Delsarte–Yudin bounds for 36 axes on ℝP³ with the double-Gaussian potential exp(−4r²) − 0.25 exp(−r²)

N = 36 undirected axes in ℝ⁴ act as classical particles. Two at an angle θ have the distance r = sin θ. (As unit quaternions they are orientations of a rigid body, and θ is half the rotation angle.) The energy E sums exp(−4r²) − 0.25 exp(−r²) over all 630 pairs, and E₀ is its minimum. Particles may coincide.

Bounds are rounded outwards (lower ones down, upper ones up). Gaps and the slack on the trial come from the printed bounds, and shares of the slack are rounded so that they add up.

Write exp(−4r²) − 0.25 exp(−r²) as f(t), with t = cos²θ. The zonal polynomials of ℝP³ are P₁ = (4t − 1)/3, P₂ = (16t² − 12t + 1)/5, P₃ = (64t³ − 80t² + 24t − 1)/7, P₄ = (256t⁴ − 448t³ + 240t² − 40t + 1)/9, P₅ = (1024t⁵ − 2304t⁴ + 1792t³ − 560t² + 60t − 1)/11, … By the addition theorem, each structure factor S_k = 1 + (1/18) Σ_pairs P_k(t) is a sum of squares. For h = Σ c_k P_k,
E = 648 c₀ − 18 h(1) + Σ_pairs (f − h) + 18 Σ_(k≥1) c_k S_k,
so E₀ ≥ 648 c₀ − 18 h(1) if h ≤ f and c₁, c₂, … ≥ 0. Numerically f = −0.0289 + 0.263 P₁ + 0.300 P₂ + 0.151 P₃ + 0.0496 P₄ + 0.0122 P₅ + 0.00242 P₆ + 0.000400 P₇ + (5.67×10⁻⁵) P₈ + … No coefficient with 1 ≤ k ≤ 20 is below −10⁻⁵.

Linear programs find h, and interval arithmetic proves h ≤ f. The dual optimum (uncertified) gives a particle w partners at each contact point t, and its first negative S_k shows the least degree worth trying next.
degree | t (w) with w ≥ 0.01 | f(t) | lower bound | next S_k ≤ −0.002 (k ≤ 20) | seconds
1 | 0.229 (35) | −0.07 | −44.1 | S₂ = −5.3 | 0.04
2 | 0 (16.7), 0.438 (18.3) | −0.074, −0.037 | −34.36 | S₃ = −2.6 | 0.04
3 | 0.072 (23.1), 0.534 (11.9) | −0.074, −0.002 | −31.404 | S₄ = −0.15 | 0.05
4 | 0 (3), 0.087 (20.4), 0.538 (11.6) | −0.074, −0.074, 5×10⁻⁵ | −31.350 | S₆ = −0.35 | 0.06
6 | 0 (4), 0.094 (19.5), 0.54 (11.4) | −0.074, −0.074, 0.001 | −31.324 | S₇ = −0.32 | 0.06
8 | 0.03 (9.9), 0.116 (13.8), 0.542 (11.3) | −0.074, −0.074, 0.002 | −31.305 | – | 0.07

The best of 300 descents has, numerically, 6 kinds of site (12 + 6 + 6 + 4 + 4 + 4), with t from 0 to 0.648. Its S_k start 6.7×10⁻⁵, 0.00086, 0.019, 0.41, 3.1, 0.33, 0.17, 1.5. Its verified energy gives −31.305 ≤ E₀ ≤ −31.113. Random positions average −18.22, so the correlation energy (the amount that the upper bound saves) is 12.89. Relative to the correlation energy, the gap is 101% at degree 1, 25% at 2, 2.3% at 3, 1.8% at 4, 1.6% at 6 and 1.5% at 8.

A short certificate is exactly
h = −0.03462 + 0.2235 P₁ + 0.228 P₂ + 0.0735 P₃ + 0.0043 P₆,
with h ≤ f proved on 11 subintervals. It has h(1) = 0.49468 against f(1) = 0.75, so E₀ ≥ −31.338. Its slack on the trial is 0.225. From unrounded values, the S_k supply 24.6% of that, including S₃ (11.4%) and S₆ (11.5%). The table shares out the rest, assigning the trial's pairs to the nearest local minimum of f − h.
t | P₁, P₂, P₃, P₆ | f | h | pairs | share of slack
0 | −0.333, 0.2, −0.143, 0.077 | −0.07365 | −0.07369 | 114 | 3.7%
0.096 | −0.205, −0.001, 0.089, −0.047 | −0.07435 | −0.07438 | 317 | 21.8%
0.54 | 0.387, −0.163, −0.184, −0.03 | 0.00100 | 0.00099 | 199 | 49.9%

The same h gives E₀ ≥ −0.01731N² − 0.24734N for every N.
N | lower | upper
34 | −28.420 | −28.196
35 | −29.862 | −29.665
36 | −31.338 | −31.113
37 | −32.849 | −32.595
38 | −34.395 | −34.155